Quantum Max Cut on a graph with 7 vertices and 9 edges

On 7 qubits, hᵢⱼ = (1 − SWAPᵢⱼ)/2 projects on a singlet. Bound the top eigenvalue λ of Σ hᵢⱼ over the 9 edges 1–2, 2–3, 2–6, 3–4, 3–5, 4–5, 5–6, 5–7, 6–7.

Bounds are rounded outwards (lower ones down, upper ones up). Percentages come from the printed bounds, and the share of λ that the matching achieves is rounded down.

Any state's score bounds λ from below. A maximum cut, {1,3,4,6,7} | {2,5}, misses 3–4, 6–7, and scores 7/2 as a product state. Singlets on the matching 2–6, 3–4, 5–7 leave 1/4 on the other edges, and score 3 + 6/4 = 4.5.

From above, a star of d edges has Σh ≤ (d+1)/2, so the positive parts of 2⟨h⟩ − 1 form a fractional matching. Its dual, yᵢ + yⱼ ≥ 1 with y = 1 on {2} and 1/2 on {3…7} (0 elsewhere), gives λ ≤ (9 + 3.5)/2 = 6.25.

Squares of Hermitian operators are nonnegative, and expand by h² = h and {hᵢⱼ, hᵢₖ} = (hᵢⱼ + hᵢₖ − hⱼₖ)/2. Images are under (3 6)(4 7).
  (2 − (h₁₂ + h₂₃ + h₂₆))² = 4 − 2(h₁₂ + h₂₃ + h₂₆) − 0.5(h₁₃ + h₁₆ + h₃₆), weight 3
  (3 − 2(h₃₄ + h₃₅ + h₄₅))² = 9 − 6(h₃₄ + h₃₅ + h₄₅), weight 1, 2 images
The weighted sum is ≥ 0, with constant 3×4 + 2×9 = 30. Dropping non-edges, each coefficient of −h should reach 6:
  1–2: 3×2 = 6
  2–3, 2–6: 3×2 = 6
  3–4, 6–7: 6
  3–5, 5–6: 6
  4–5, 5–7: 6
So λ ≤ 30/6 = 5.

Diagonalization certifies 4.92911 ≤ λ ≤ 4.92912. Measured from the lower end, the stars are 27% off and these squares 1.4%. At level k of a hierarchy, a semidefinite program finds the best sum of squares of degree-k polynomials in Paulis or swaps:
  Pauli level 1 (13 moments): λ ≤ 6.7501, 37% off
  swap level 1 (70 moments): λ ≤ 4.9695, 0.82% off
  Pauli level 2 (70 moments): λ ≤ 4.9514, 0.45% off
  swap level 2 (127 moments, 0.8 s): λ ≤ 4.92912, <0.001% off

Uncertified ⟨h⟩ at swap level 1 (in brackets, the top eigenstate), for one edge of each symmetry class: 0.70 (0.70) on 1–2, 0.64 (0.63) on 2–3, 0.55 (0.57) on 3–4, 0.31 (0.21) on 3–5, 0.65 (0.70) on 4–5.

Total spin 7/2 scores 0. For each lower total spin S, the top eigenvalue, and its bound from swap level 1 with ⟨hS²⟩ = S(S+1)⟨h⟩ imposed:
  S = 5/2, irrep [6,1], dimension 7 − 1 = 6: x/2 ≈ 2.707, where x² − 8x + 14 = 0; bound 2.708
  S = 3/2, irrep [5,2], dimension 21 − 7 = 14: 4.540; bound 4.576
  S = 1/2, irrep [4,3], dimension 35 − 21 = 14: 4.929; bound 4.967
Only S = 1/2 has a bound reaching λ.

By the printed squares alone, the matching achieves 4.5/5 ≥ 90.0% of λ.